A renormalized lower bound for the spin-½ Ising J₁–J₂ chain with a field along z

Each site n ∈ ℤ has a spin Sₙ of length ½ (ħ = 1), and

H = Σₙ [SˣₙSˣₙ₊₁ − SˣₙSˣₙ₊₂ − Sᶻₙ].

Bound the ground-state energy per site, e, by consistent marginals that a matrix-product tensor compresses.

Bounds are rounded outwards (lower ones down, upper ones up). Gaps come from the printed numbers.

Turning every second spin by π about z makes the summand −SˣₙSˣₙ₊₁ − SˣₙSˣₙ₊₂ − Sᶻₙ, and all below is in that frame. Take the matrix-product state with A(↑) = [[30, 3], [3, 21]] and A(↓) = [[−17, 5], [5, 2]]. On the entries 11, 12, 22 of a symmetric M, its transfer map M → ΣAMAᵀ is [[1189, 10, 34], [5, 630, 73], [34, 146, 445]], with leading eigenvalue 1190.80. Contracting with the fixed point [[0.954, 0.015], [0.015, 0.046]] (shown rounded) on both sides gives ⟨SˣₙSˣₙ₊₁⟩ = 0.18509, ⟨SˣₙSˣₙ₊₂⟩ = 0.18248 and ⟨Sᶻₙ⟩ = 0.26027, so e ≤ −0.6278. Bond dimension χ = 16 gives e ≤ −0.628421. The best product state found has −0.625000, which puts the correlation energy at about 0.003421. Gaps to −0.628421, in brackets below, are fractions of that.

Minimizing the energy over density matrices of a window whose left and right marginals agree gives e ≥ −0.667 on 3 sites (11×), −0.651 on 4 (660%), −0.640 on 5 (338%), −0.6355 on 6 (207%), −0.6329 on 7 (131%) and −0.6314 on 8 (87%), the last in 10 s.

Beyond six sites, keep only ω = (1⊗W⊗1)ρ(1⊗W⊗1)ᵀ, of side 4χ², where W sends the inner spins to the product of their matrices: ↑↑ → [[909, 153], [153, 450]], ↑↓ → [[−495, 156], [54, 57]], ↓↑ → [[−495, 54], [156, 57]], ↓↓ → [[314, −75], [−75, 29]], and so on. If R and L multiply in one more spin's matrix on the right and on the left, the next length's ω′ ⪰ 0 has tr_right ω′ = (1⊗R)ω(1⊗R)ᵀ and tr_left ω′ = (L⊗1)ω(L⊗1)ᵀ. The state is also averaged over the rotation by π about z, which the six-site ρ must respect. The true state meets all these conditions whatever the tensor, so each entry below is a lower bound on e. A column ends when it stalls, closes the gap or reaches a preset length.

sites | side of ρ | the tensor above | a χ = 3 tensor with energy −0.628370 | a χ = 4 tensor with energy −0.628420
8 | 256 | −0.6315 (90%), 0.1 s | −0.6314 (87%), 0.4 s | −0.6314 (87%), 2 s
12 | 4096 | −0.62927 (25%), 0.2 s | −0.62916 (22%), 1 s | −0.62915 (21%), 14 s
16 | 65536 | −0.62879 (11%), 0.3 s | −0.62867 (7.3%), 2 s | −0.62864 (6.4%), 22 s
24 | 2²⁴ | −0.62862 (5.8%), 0.4 s | −0.628491 (2.0%), 4 s | −0.628448 (0.79%), 55 s
32 | 2³² | −0.62860 (5.2%), 0.8 s | −0.628476 (1.6%), 6 s | not run

Compression leaves a gap of 0.000027 at best in this table, 110 times smaller than the 0.002979 of eight full sites. A random χ = 2 tensor gives −0.6329 (131%) on 12 sites. Altogether −0.628448 ≤ e ≤ −0.628421. The lower bound comes from the table's entry for 24 sites and χ = 4, and the upper from the state with χ = 16, by separate certificates that are not printed.

uncertified mean, in the turned frame | optimum on 24 sites, χ = 4 | a trial state of large χ
SˣₙSˣₙ₊₁ | 0.1814 | 0.1816
SˣₙSˣₙ₊₂ | 0.1805 | 0.1807
Sᶻₙ | 0.2666 | 0.2661